The monomer–dimer gas on a two-dimensional net with coordination 2 and 4

The infinite net has sites A, B, C and D in each cell (r₁,r₂). The bonds are A–B, A–B(−1,0), A–D, A–D(0,−1), B–C, B–D, C–D and their translates, where a bare letter means cell 0. Dimers cover bonds, no two sharing a site, with activity z = 1/4. Bound the pressure p = lim (ln Z)/N per site.

Bounds are rounded outwards (lower ones down, upper ones up). Gaps and percentages come from the printed numbers.

By Heilmann–Lieb the matching polynomial's roots are real, with squares x ≤ 4(4 − 1) = 12. So p is the mean of g(x) = ½ ln(1 + (1/4)x), whose derivatives alternate in sign. By Godsil, ⟨xᵏ⟩ counts closed walks of length 2k on the tree of self-avoiding paths.

From A, the paths of 1, 2, … steps number 4, 12, 26, 56, 136, and the closed walks of 2, 4, … steps 4, 4² + 4×3 = 28, 4³ + 2×4×12 + 4×3² + 26 = 222, then 1858 and 16074.
From B or D, the paths of 1, 2, … steps number 4, 10, 24, 56, 128, and the closed walks of 2, 4, … steps 4, 4² + 3×3 + 1 = 26, 4³ + 2×4×10 + 3×3² + 1² + 24 = 196, then 1592 and 13528.
From C, the paths of 1, 2, … steps number 2, 6, 16, 42, 102, and the closed walks of 2, 4, … steps 2, 2² + 2×3 = 10, 2³ + 2×2×6 + 2×3² + 16 = 66, then 496 and 4014.
With two rings of 3 bonds per cell, the mean first departs from that on the tree of all non-reversing paths at k = 3: 173 − 6×2/4 = 170.

For k = 0, 1, …, the moments mₖ = ⟨xᵏ⟩ begin 1, 7/2, 45/2, 170, 2769/2, 11786, 103323, 1849897/2. The means of (12 − x)xᵏ begin 17/2, 39/2, 100, 1311/2, 4828, 38109.

A Gauss, Radau or Lobatto rule replaces the spectrum by a few weighted nodes with the same moments up to order K, fixing none, one or both ends of x's range as nodes. The others are the roots of a polynomial that is orthogonal under the weight which vanishes at those ends. The rule integrates a Hermite interpolant of g, whose remainder has one sign, so rules with a node at 0 give lower bounds and the others upper bounds.
K = 1: Lobatto gives (17/24) g(0) + (7/24) g(12), so p ≥ 0.202.
   Gauss gives g(7/2), so p ≤ 0.315.
K = 2: Radau gives (41/90) g(0) + (49/90) g(45/7), so p ≥ 0.260.
   Radau gives (289/330) g(39/17) + (41/330) g(12) ≈ 0.1985 + 0.0861, so p ≤ 0.285.
K = 3: Lobatto gives 0.3915 g(0) + 0.55335 g(200/39) + (355/6432) g(12) ≈ 0 + 0.22828 + 0.03826, so p ≥ 0.2665.
   Gauss, from the roots of 41x² − 365x + 355, gives 0.64240 g(1.1113) + 0.3576 g(7.791) ≈ 0.07875 + 0.19329, so p ≤ 0.2721.
K = 4: Radau, from the roots of 355x² − 4083x + 9005, gives 0.3001 g(0) + 0.44457 g(2.9750) + 0.25537 g(8.5264) ≈ 0 + 0.12360 + 0.14576, so p ≥ 0.2693.
   Radau, from the roots of 1879x² − 14487x + 11129, gives 0.58097 g(0.8653) + 0.39398 g(6.845) + 0.025051 g(12) ≈ 0.0569 + 0.1965 + 0.0174, so p ≤ 0.2708.
K = 5: Lobatto, from the roots of 11129x² − 114384x + 212479, gives 0.2700 g(0) + 0.4204 g(2.434) + 0.29789 g(7.8440) + 0.01167 g(12) ≈ 0 + 0.09991 + 0.16168 + 0.00809, so p ≥ 0.26968.
   Gauss, from the roots of 5404x³ − 76467x² + 264503x − 123933, gives 0.47755 g(0.5537) + 0.33339 g(4.608) + 0.18906 g(8.989) ≈ 0.03096 + 0.12775 + 0.11134, so p ≤ 0.27005.
K = 6: Radau, from the roots of 41311x³ − 683233x² + 3156950x − 3450527, gives 0.2177 g(0) + 0.3616695 g(1.584003) + 0.2715417 g(5.693981) + 0.1491192 g(9.260783) ≈ 0 + 0.0603286 + 0.1201858 + 0.0893609, so p ≥ 0.269875.
   Radau, from the roots of 458989x³ − 5972423x² + 18438626x − 7432729, gives 0.445511 g(0.472915) + 0.322764 g(4.01890) + 0.2266132 g(8.520312) + 0.0051116 g(12) ≈ 0.0248920 + 0.1122423 + 0.1292894 + 0.0035431, so p ≤ 0.269967.

Gaps are relative to the last row's midpoint, p ≈ 0.270, and K = 9 is skipped.
K | p ≥ | p ≤ | gap/p
6 | 0.269875 | 0.269967 | 0.034%
7 | 0.269897 | 0.269923 | 0.0096%
8 | 0.2699104 | 0.2699173 | 0.0026%
10 | 0.26991274 | 0.26991327 | 0.00020%
11 | 0.26991286 | 0.26991302 | 5.9×10⁻⁵%
These rules and 16 exact moments took 0.4 s. The Mayer series begins 7/16 − 45/128 + 85/192 − 2769/4096 ≈ −0.1474, with growing terms from the second on. Over a range of z, K = 8 gives:
z | p ≥ | p ≤
1/16 | 0.092454 | 0.092455
1/8 | 0.162985 | 0.162986
1/4 | 0.269910 | 0.269918
1/2 | 0.41760 | 0.41774
1 | 0.6052 | 0.6065
5/2 | 0.9050 | 0.9141

The covered share of the sites is ρ = ⟨zx/(1 + zx)⟩. Its derivatives in x alternate too, and the rules without the top node are Padé approximants. These are the first few.
ρ ≤ 7z/(2 + 7z) ≤ 0.4667
ρ ≥ 49z/(14 + 90z) ≥ 0.3356
ρ ≤ (287z + 710z²)/(82 + 730z + 710z²) ≤ 0.3760
ρ ≥ (2485z + 12606z²)/(710 + 8166z + 18010z²) ≥ 0.3634
ρ ≤ (37828z + 292089z² + 247866z³)/(10808 + 152934z + 529006z² + 247866z³) ≤ 0.3674
K = 11 gives 0.3665159 ≤ ρ ≤ 0.3665179. The Bethe approximation, which ignores rings, gives p ≈ 0.27067, and that lies 0.28% of p above the upper bound.